Spectral gap of a quantum graph with nine vertices and 16 wires

The wires are AB, AC, AD, AF, BG, CD, CI, DE, EG, FG, FH, GH, HI of length 1; BE, DF, EI of length 3. The Hamiltonian is −d²/dx², with ψ continuous and outgoing slopes that add up to zero at each vertex, so λ₁ = 0. Bound the gap λ₂. How far does it rise when two vertices are merged?

Bounds are rounded outwards (lower ones down, upper ones up). Percentages and ratios come from the printed bounds.

No single cut disconnects the graph, so rearrangement compares it with a ring of the same length 22: λ₂ ≥ π²/121 ≥ 0.0815.

From above, take ψ linear on each wire, with A = 0, B = −9, C = 6, D = 2, E = −5, F = 2, G = −3, H = 4, I = 9.

wire | ℓ | ∫ψ′² | ∫ψ | ∫ψ²
AB | 1 | 81 | −9/2 | 27
AC | 1 | 36 | 3 | 12
AD | 1 | 4 | 1 | 4/3
AF | 1 | 4 | 1 | 4/3
BE | 3 | 16/3 | −21 | 151
BG | 1 | 36 | −6 | 39
CD | 1 | 16 | 4 | 52/3
CI | 1 | 9 | 15/2 | 57
DE | 1 | 49 | −3/2 | 19/3
DF | 3 | 0 | 6 | 12
EG | 1 | 4 | −4 | 49/3
EI | 3 | 196/3 | 6 | 61
FG | 1 | 25 | −1/2 | 7/3
FH | 1 | 4 | 3 | 28/3
GH | 1 | 49 | 1/2 | 13/3
HI | 1 | 25 | 13/2 | 133/3
all | 22 | 1238/3 | 1 | 462

With its mean removed, λ₂ ≤ (1238/3)/(462 − 1²/22) = 27236/30489 ≤ 0.8934.

On all such functions, ∫ψ′² − 0.87∫ψ² has the diagonal (2.84, 0.8833, 2.13, 1.593, 0.3467, 1.593, 2.84, 2.13, 0.8833) and the off-diagonals −1.145 for ℓ = 1 and −0.7683 for ℓ = 3. Of its pivots 2.84, 0.422, 1.16, −3.21, 2.19, 1.24, 1.85, 0.929, 0.105, one is negative, so these functions' gap exceeds 0.87. The rest of a general ψ vanishes at the vertices, adds its energy without a cross term, and costs at least π²/9. By Cauchy–Schwarz, 1/λ₂ ≤ 1/0.87 + 9/π², so λ₂ ≥ 0.4851. Dividing the wires into equal elements, the same two arguments give:

length | nodes | lower | upper | width/upper | time
1 | 15 | 0.591 | 0.630 | 6.2% | 1 ms
1/2 | 37 | 0.5975 | 0.6068 | 1.5% | 2 ms
1/4 | 81 | 0.5987 | 0.6011 | 0.40% | 4 ms
1/8 | 169 | 0.59910 | 0.59968 | 0.097% | 20 ms

On a wire of length ℓ, a solution of energy k² is fixed by its end values, which allows an exact count. The number of levels below k² is Σ⌊kℓ/π⌋ plus the number of negative Gaussian pivots of the vertex matrix with diagonal Σ cot kℓ and off-diagonals −1/sin kℓ.

Here every kℓ is below π, so only the pivots count.

k | pivots, A to I | count
0.77408 | 4.09, 0.611, 2.16, −1.31, 7.34, 0.722, 2.52, 0.00066, 0.365 | 1
0.77409 | 4.09, 0.611, 2.16, −1.31, 7.34, 0.722, 2.52, −0.0025, 0.366 | 2

The count alone gives 0.599199 ≤ λ₂ ≤ 0.599216, and its lower bound is 7.4 times the first one.

Merging is one constraint, so the new gap lies between λ₂ and λ₃. The same count gives λ₃ ≤ 0.6376, and is repeated for eight of the 36 pairs, starting where the trial ψ differs most.

merged | trial ψ at its vertices | new λ₂ ≥ | new λ₂ ≤ | change of midpoint
B with I | −9, 9 | 0.60111 | 0.60112 | +0.32%
B with D | −9, 2 | 0.61895 | 0.61896 | +3.3%
C with G | 6, −3 | 0.60651 | 0.60652 | +1.2%
F with I | 2, 9 | 0.60531 | 0.60532 | +1.0%
D with G | 2, −3 | 0.61653 | 0.61654 | +2.9%
C with D | 6, 2 | 0.59965 | 0.59966 | +0.07%
A with F | 0, 2 | 0.60847 | 0.60848 | +1.5%
D with F | 2, 2 | 0.60174 | 0.60175 | +0.42%

Among these, the largest rise is 3.3%, for B with D.